A self-gravitating Bose mixture of 3 + 2 particles with masses 1 and 3

In the 3D continuum (ħ = 1), 3 bosons A of mass 1 and 2 bosons B of mass 3 attract through −g/r, with g = 1 for AA, 9 for BB and 3 for AB. Bound the lowest energy E at zero total momentum.

Final and intermediate bounds are rounded outwards (lower ones down, upper ones up). Gaps come from the printed bounds.

1. Sharing the kinetic energy. Give like pairs k = (pᵢ − pⱼ)/2, and unlike ones, with i in A, k = xpᵢ − ypⱼ, where x + y = 1. Each k is conjugate to its pair's separation, so if the kinetic energy is Σ ak², H is a sum of hydrogen atoms, each at least −g²/(4a). Let S and S′ be each species' sum of p², and ±Q its total momentum. Then Σ k² is (3S − Q²)/4 over AA, (2S′ − Q²)/4 over BB, and 2x²S + 3y²S′ + 2xyQ² over AB. Matching the kinetic energy fixes the three a. The best x below comes from a scan.
x = 3/4: (2/9)(3S − Q²)/4 + (2/9)(2S′ − Q²)/4 + (8/27)(9S/8 + 3S′/16 + 3Q²/8) = S/2 + S′/6,
so E ≥ −(3·1²/(2/9) + 9²/(2/9) + 6·3²/(8/27))/4 = −2241/16 ≥ −140.1.
x = 5/6: (38/507)(3S − Q²)/4 + (142/507)(2S′ − Q²)/4 + (54/169)(25S/18 + S′/12 + 5Q²/18) = S/2 + S′/6,
so E ≥ −(3·1²/(38/507) + 9²/(142/507) + 6·3²/(54/169))/4 ≥ −124.6.

2. Local energy. For ψ > 0, E is at least the least Hψ/ψ (Barta). Take a product of e^(−cr) over pairs, with c = μg and μ the reduced mass. Every 1/r cancels, each pair leaves −c²/(2μ), and each angle leaves −w cos θ, with w the product of the corner's two c over its mass. Maximize each triangle's three angles together. With unit vectors eᵢ along the opposite sides, taken round the triangle, Σ wᵢ cos θᵢ = w₁w₂w₃(Σ 1/wᵢ² − |Σ eᵢ/wᵢ|²)/2. Drop the square, unless one 1/w outweighs the other two: then the maximum is on a line, the two larger w less the smallest. Here c = 1/2 for AA, 27/2 for BB and 9/4 for AB, and the pairs leave −3·(1/4) − 243/4 − 6·(27/8) = −327/4.
One triangle AAA: w = 1/4, 1/4, 1/4 give at most 3·(1/4)/2 = 0.375
Six triangles AAB: w = 9/8, 9/8, 27/16 give at most ((27/16)·(9/8)/(9/8) + (27/16)·(9/8)/(9/8) + (9/8)·(9/8)/(27/16))/2 ≤ 2.063
Three triangles ABB: w = 81/16, 81/8, 81/8 give at most 81/8 + 81/8 − 81/16 ≤ 15.19
So E ≥ −327/4 − 0.375 − 6·2.063 − 3·15.19 ≥ −140.1.

3. Product states. Any state bounds E from above, by −V²/(4T) after the best dilation, where V is its attraction and T its kinetic energy less the centre of mass's. N particles of mass m add N(1/m − 1/9)⟨p²⟩/2 to T. Clouds from e^(−ar) and e^(−br) have ⟨1/r₁₂⟩ = ab(a² + 3ab + b²)/(a + b)³, which is 5a/8 at a = b. For e^(−ar²/2) and e^(−br²/2) it's 2√(ab/(π(a + b))). T is 4/3 of an A's ⟨p²⟩ plus 2/9 of a B's.
With A in e^(−4r) and B in e^(−11r), T = (4/3)·16 + (2/9)·121 = 434/9 and V = 3·5·4/8 + 9·5·11/8 + 18·4·11·(4² + 3·4·11 + 11²)/15³ ≥ 132.50. So E ≤ −132.50²/(4·(434/9)) ≤ −91.0.
With A in e^(−r²/2) and B in e^(−7r²/2), T = 1.5·(4/3 + (2/9)·7) = 13/3 and V = (2/√π)(3·√(1/2) + 9·√(7/2) + 18·√(7/8)) ≥ 40.391. So E ≤ −40.391²/(4·(13/3)) ≤ −94.1.

Result: −124.6 ≤ E ≤ −94.1. Relative to the trial state's total binding, 94.1, the gaps are 48.9% (shared kinetic energy at x = 3/4), 32.4% (shared kinetic energy at x = 5/6) and 48.9% (local energy). Alone, each species' energy is at least −N²(N − 1)mg²/16 (Hall–Post), or −9/8 − 243/4 in all, so mixing gains at least 32.2.

Second case. 3 bosons A of mass 1 and 2 bosons B of mass 3 attract through −g/r, with g = 1 for AA, 1 for BB and 1 for AB.

1. Sharing the kinetic energy.
x = 3/4: (2/9)(3S − Q²)/4 + (2/9)(2S′ − Q²)/4 + (8/27)(9S/8 + 3S′/16 + 3Q²/8) = S/2 + S′/6,
so E ≥ −(3·1²/(2/9) + 1²/(2/9) + 6·1²/(8/27))/4 = −153/16 ≥ −9.57.
x = 0.7: (470/1587)(3S − Q²)/4 + (286/1587)(2S′ − Q²)/4 + (150/529)(0.98S + 0.27S′ + 0.42Q²) = S/2 + S′/6,
so E ≥ −(3·1²/(470/1587) + 1²/(286/1587) + 6·1²/(150/529))/4 ≥ −9.21.

2. Local energy. Here c = 1/2 for AA, 3/2 for BB and 3/4 for AB, and the pairs leave −3·(1/4) − 3/4 − 6·(3/8) = −15/4.
One triangle AAA: w = 1/4, 1/4, 1/4 give at most 3·(1/4)/2 = 0.375
Six triangles AAB: w = 3/8, 3/8, 3/16 give at most 3/8 + 3/8 − 3/16 = 0.5625
Three triangles ABB: w = 9/16, 3/8, 3/8 give at most ((9/16)·(3/8)/(3/8) + (9/16)·(3/8)/(3/8) + (3/8)·(3/8)/(9/16))/2 = 0.6875
So E ≥ −15/4 − 0.375 − 6·0.5625 − 3·0.6875 = −153/16 ≥ −9.57.

3. Product states. T is 4/3 of an A's ⟨p²⟩ plus 2/9 of a B's.
With A in e^(−4r) and B in e^(−7r), T = (4/3)·16 + (2/9)·49 = 290/9 and V = 3·5·4/8 + 5·7/8 + 6·4·7·(4² + 3·4·7 + 7²)/11³ ≥ 30.681. So E ≤ −30.681²/(4·(290/9)) ≤ −7.30.
With A in e^(−3r²/2) and B in e^(−4r²), T = 1.5·((4/3)·3 + (2/9)·8) = 26/3 and V = (2/√π)(3·√(3/2) + √4 + 6·√(24/11)) ≥ 16.403. So E ≤ −16.403²/(4·(26/3)) ≤ −7.76.

Result: −9.21 ≤ E ≤ −7.76. Relative to the trial state's total binding, 7.76, the gaps are 23.3% (shared kinetic energy at x = 3/4), 18.7% (shared kinetic energy at x = 0.7) and 23.3% (local energy). Alone, each species' energy is at least −N²(N − 1)mg²/16 (Hall–Post), or −9/8 − 3/4 in all, so mixing gains at least 5.88.

Third case. 3 bosons A of mass 1 and 2 bosons B of mass 3 attract through −g/r, with g = 1 for AA, 2 for BB and 3 for AB.

1. Sharing the kinetic energy.
x = 3/4: (2/9)(3S − Q²)/4 + (2/9)(2S′ − Q²)/4 + (8/27)(9S/8 + 3S′/16 + 3Q²/8) = S/2 + S′/6,
so E ≥ −(3·1²/(2/9) + 2²/(2/9) + 6·3²/(8/27))/4 = −855/16 ≥ −53.44.
x = 0.8: (50/363)(3S − Q²)/4 + (94/363)(2S′ − Q²)/4 + (75/242)(1.28S + 0.12S′ + 0.32Q²) = S/2 + S′/6,
so E ≥ −(3·1²/(50/363) + 2²/(94/363) + 6·3²/(75/242))/4 ≥ −52.87.

2. Local energy. Here c = 1/2 for AA, 3 for BB and 9/4 for AB, and the pairs leave −3·(1/4) − 3 − 6·(27/8) = −24.
One triangle AAA: w = 1/4, 1/4, 1/4 give at most 3·(1/4)/2 = 0.375
Six triangles AAB: w = 9/8, 9/8, 27/16 give at most ((27/16)·(9/8)/(9/8) + (27/16)·(9/8)/(9/8) + (9/8)·(9/8)/(27/16))/2 ≤ 2.063
Three triangles ABB: w = 81/16, 9/4, 9/4 give at most ((81/16)·(9/4)/(9/4) + (81/16)·(9/4)/(9/4) + (9/4)·(9/4)/(81/16))/2 ≤ 5.563
So E ≥ −24 − 0.375 − 6·2.063 − 3·5.563 ≥ −53.45.

3. Product states. T is 4/3 of an A's ⟨p²⟩ plus 2/9 of a B's.
With A in e^(−5r) and B in e^(−9r), T = (4/3)·25 + (2/9)·81 = 154/3 and V = 3·5·5/8 + 2·5·9/8 + 18·5·9·(5² + 3·5·9 + 9²)/14³ ≥ 91.765. So E ≤ −91.765²/(4·(154/3)) ≤ −41.01.
With A in e^(−5r²/2) and B in e^(−7r²), T = 1.5·((4/3)·5 + (2/9)·14) = 44/3 and V = (2/√π)(3·√(5/2) + 2·√7 + 18·√(70/19)) ≥ 50.308. So E ≤ −50.308²/(4·(44/3)) ≤ −43.14.

Result: −52.87 ≤ E ≤ −43.14. Relative to the trial state's total binding, 43.14, the gaps are 23.9% (shared kinetic energy at x = 3/4), 22.6% (shared kinetic energy at x = 0.8) and 23.9% (local energy). Alone, each species' energy is at least −N²(N − 1)mg²/16 (Hall–Post), or −9/8 − 3 in all, so mixing gains at least 39.01.